# A lower bound from local energies: one C–S σ bond and one S–H σ bond of methanethiol with its H3–C–S–H6 dihedral at 30°

Methanethiol (CH₄S, SMILES CS), turned about its C–S bond so that the dihedral H3–C–S–H6 is 30° (from 61°). Bond lengths in Å: C–S 1.82; S–H6 1.33. We keep 4 electrons in 4 atom-centred combinations of RHF/6-31G* orbitals, and freeze the other 22. They are 1 = sp(S→H6), 2 = s(H6), 3 = sp(C→S), 4 = sp(S→C). Only the Coulomb integrals (pp|qq) and the larger exchange integrals (pq|pq) are kept, and the mean field of the others is included in h. Off-diagonal elements of h that are smaller than 30 millihartree are dropped.

H = Σ h_pq E_pq + ½ Σ (pq|rs) (E_pq E_rs − δ_qr E_ps), where E_pq = a†_p↑ a_q↑ + a†_p↓ a_q↓. It is defined by these rounded integrals, in units of 5 millihartree, with h_pq = h_qp and (pq|rs) = (qp|rs) = (rs|pq). Any others are zero.
h11 = −340, h22 = −303, h33 = −299, h44 = −338, h12 = −66, h13 = −14, h14 = −13, h24 = −12, h34 = −61
(11|11) = 122, (11|22) = 86, (11|33) = 62, (11|44) = 99, (22|22) = 158, (22|33) = 48, (22|44) = 65, (33|33) = 148, (33|44) = 82, (44|44) = 118
(14|14) = 10

Proved bounds are rounded outwards, and the gaps between them come from the printed numbers. Means, estimates and other approximate numbers below are rounded one at a time, so a list of them can miss its exact total in the last digit, and one that shows as zero may just be small. The bounds and gains that are used to compare choices come from unrounded coefficients, so a proof with rounded ones can differ from them. Choices that are combined are tuned again together, so their gains do not simply add.

The aim is to bound the lowest energy E with two up and two down electrons from below, using only a guess at the sizes of the ground state's amplitudes.

## A trial state

For an upper bound use a Gutzwiller state ψ. Start from the determinant with these molecular orbitals, given as unnormalized combinations of orbitals 1 to 4:
two electrons in each of (17, 20, 0, 1) and (1, −1, 20, 17)
Expand it in occupations of the original orbitals, and multiply each term by g_p for every doubly occupied p, with g = (1, 0.65, 0.65, 1).
Let z1 be the number of electrons in orbital 1 minus one, m1 its up electrons minus its down electrons, and so on. Summing exactly over the determinants of ψ gives, after rounding,
⟨z⟩ ≈ (0.04, −0.04, −0.04, 0.04)
⟨z²⟩ ≈ (0.40, 0.40, 0.40, 0.40)
The off-diagonal elements of h contribute −249.18 to its energy and the rest of H −801.92, both rounded up, so E ≤ −1051.10.

## One square for each pair of determinants

Choose any positive number u_I for each determinant I. If H connects I and J by the element t, take the vector v = u_J |I⟩ ± u_I |J⟩, with the sign of t. The nonnegative operator |t| v v†/(u_I u_J) has that same element, and has |t| u_J/u_I and |t| u_I/u_J on its diagonal. Subtracting one of these for every such pair leaves a diagonal operator, with the values
e_I = H_II − Σ_J |H_IJ| u_J/u_I, summed over J ≠ I.
So E is at least the lowest of these local energies, which is Barta's inequality. The off-diagonal elements of H are the h_pq, for an electron that moves between p and q, and the exchange integrals (pq|pq), for two opposite spins that change places or a pair that moves. Measure the local energies from −848, the lowest H_II, and write a determinant by what each orbital holds.

Taking every u = 1 gives Gershgorin's bound.

The lowest local energies are those of these determinants, and of any with the same sum:
|↑↓↓↑⟩: 0 − 2·66 − 2·61 − 2·14 − 2·12 = −306
|↑↓↑↓⟩: 10 − 2·66 − 2·61 − 2·13 − 10 = −280
|20↑↓⟩: 47 − 2·66 − 2·61 − 14 − 13 − 12 = −246
So E ≥ −848 − 306 = −1154. The mean local energy, weighted by u², is about −156.28.
That mean is the energy of u itself when the signs are ignored, so no choice of u can give a bound above it.

## Improving the guess

Raising u for a determinant raises its own local energy and lowers its neighbours'. So u should grow where the local energy is lowest. Take u to be a product of factors g^f, like a Jastrow factor, where each f is a simple function of the occupations. These are the families to try:
- each orbital's charge: z1, z2, z3, z4
- Gutzwiller factors: z1², z2², z3², z4²
- spins across the strong hops: m1 m2, m3 m4
- charges across the strong hops: z1 z2, z3 z4
- both ends of a strong hop charged: z1² z2², z3² z4²
- other pairs of charges: z1 z3, z1 z4, z2 z3, z2 z4
- other coupled spins: m1 m3, m1 m4, m2 m4
A family is promising if it accounts for much of the variation in the local energy. So each round shows the share of its variance, weighted by u², that a least-squares fit gains from the family. But the bound depends only on the lowest local energies, so a family helps only if it tells those determinants from their neighbours. The last column is the lowest local energy with that family added, when all the g are tuned to make it highest (computed, not proved). We take the best by that column, for up to four rounds. After each choice we tune the g with a preference for values near 1, round them, and then adjust them in steps of 0.01 to raise the bound. That preference, as well as the rounding, can leave the bound below the value in the table.

## Round 1

| family | share of the variance | lowest local energy |
| --- | --- | --- |
| each orbital's charge | 1% | −306.0 |
| Gutzwiller factors | 20% | −256.7 |
| spins across the strong hops | 49% | −250.2 |
| charges across the strong hops | 41% | −267.3 |
| both ends of a strong hop charged | 0% | −266.2 |
| other pairs of charges | 75% | −281.8 |
| other coupled spins | 22% | −281.7 |

Take spins across the strong hops. Tuning, rounding and adjusting the g gives
u = 0.85^(m1 m2) · 0.83^(m3 m4)

The lowest local energies are those of these determinants, and of any with the same sum, where the ratios are shown rounded:
|↑↓↓↑⟩: 0 − 132·0.8500 − 122·0.8300 − 52·0.7055 ≈ −250.15
|2020⟩: 88 − 132·1.1765 − 122·1.2048 − 36·1.0000 ≈ −250.28
|2002⟩: 108 − 132·1.1765 − 122·1.2048 − 52·1.0000 ≈ −246.28
So E ≥ −848 − 250.29 = −1098.29. The mean local energy, weighted by u², is about −173.82.

## Round 2

| family | share of the variance | lowest local energy |
| --- | --- | --- |
| each orbital's charge | 1% | −246.9 |
| Gutzwiller factors | 5% | −241.9 |
| charges across the strong hops | 50% | −234.4 |
| both ends of a strong hop charged | 1% | −236.8 |
| other pairs of charges | 61% | −230.8 |
| other coupled spins | 2% | −237.6 |

Take other pairs of charges. Tuning, rounding and adjusting the g gives
u = 0.83^(m1 m2) · 0.82^(m3 m4) · 1.68^(z1 z3) · 1.04^(z1 z4) · 2.69^(z2 z3) · 1.67^(z2 z4)

The lowest local energies are those of these determinants, and of any with the same sum, where the ratios are shown rounded:
|20↑↓⟩: 47 − 132·1.2048 − 61·0.8223 − 61·0.8177 − 12·0.7885 − 13·0.4910 − 14·0.3048 ≈ −232.19
|↑02↓⟩: 107 − 66·1.601 − 61·1.611 − 14·3.280 − 12·3.241 − 13·2.698 − 10·1.000 − 13·0.343 ≈ −231.28
|2002⟩: 108 − 132·1.2083 − 122·1.2230 − 28·0.6005 − 24·0.5969 ≈ −231.84
So E ≥ −848 − 232.19 = −1080.19. The mean local energy, weighted by u², is about −202.03.

## Round 3

| family | share of the variance | lowest local energy |
| --- | --- | --- |
| each orbital's charge | 4% | −225.8 |
| Gutzwiller factors | 14% | −225.1 |
| charges across the strong hops | 14% | −225.1 |
| both ends of a strong hop charged | 14% | −221.6 |
| other coupled spins | 14% | −222.4 |

Take both ends of a strong hop charged. Tuning, rounding and adjusting the g gives
u = 0.62^(m1 m2) · 0.61^(m3 m4) · 1.73^(z1 z3) · 1.42^(z1 z4) · 2.02^(z2 z3) · 1.69^(z2 z4) · 1.35^(z1² z2²) · 1.34^(z3² z4²)

The lowest local energies are those of these determinants, and of any with the same sum, where the ratios are shown rounded:
|0↑↓2⟩: 30 − 66·0.8402 − 61·0.8208 − 13·3.7546 − 14·3.0690 − 12·3.1426 − 10·1.0000 − 13·0.5370 ≈ −221.99
|↑02↓⟩: 107 − 66·1.1676 − 61·1.1953 − 14·4.4705 − 12·4.3658 − 13·3.7246 − 10·1.0000 − 13·0.4357 ≈ −222.04
|2002⟩: 108 − 132·1.21778 − 122·1.24698 − 28·0.33340 − 24·0.32569 ≈ −222.03
So E ≥ −848 − 222.04 = −1070.04. The mean local energy, weighted by u², is about −212.58.

## Round 4

| family | share of the variance | lowest local energy |
| --- | --- | --- |
| each orbital's charge | 63% | −217.2 |
| Gutzwiller factors | 9% | −221.6 |
| charges across the strong hops | 9% | −221.6 |
| other coupled spins | 22% | −219.6 |

Take each orbital's charge. Tuning, rounding and adjusting the g gives
u = 0.61^(m1 m2) · 0.61^(m3 m4) · 1.72^(z1 z3) · 1.39^(z1 z4) · 2.04^(z2 z3) · 1.7^(z2 z4) · 1.33^(z1² z2²) · 1.33^(z3² z4²) · 1.02^(z1) · 0.95^(z2) · 1.03^(z4)

The lowest local energies are those of these determinants, and of any with the same sum, where the ratios are shown rounded:
|↑↓↓↑⟩: 0 − 66·0.8711 − 61·0.8356 − 66·0.7556 − 61·0.7877 − 14·0.2207 − 14·0.2121 − 12·0.2373 − 12·0.2019 ≈ −217.71
|2020⟩: 88 − 122·1.2312 − 132·1.1133 − 26·0.2714 − 10·0.1193 ≈ −217.41
|↑02↓⟩: 107 − 61·1.23600 − 66·1.10465 − 14·4.53683 − 12·4.10240 − 13·3.68493 − 10·1.00000 − 13·0.43949 ≈ −217.66
So E ≥ −848 − 217.72 = −1065.72. The mean local energy, weighted by u², is about −213.01.

## Where the slack is

The bound is about 14.62 below the upper bound. In ψ the squares account for 9.91 of that, and local energies above the lowest for 4.70. Rounding accounts for the remaining 0.01. A perfect u would make all the local energies equal, and give about −1061.12 (computed, not proved), which is the lowest energy if every off-diagonal element of H is made negative. The rest of the way to E is the price of ignoring the signs, which can't all be favourable around every loop of moves.

## Result

So −1065.72 ≤ E ≤ −1051.10 is proved for this Hamiltonian. The window is 14.62 wide (about 73 millihartree). Diagonalizing in floating point gives E ≈ −1051.58, which isn't part of the proof.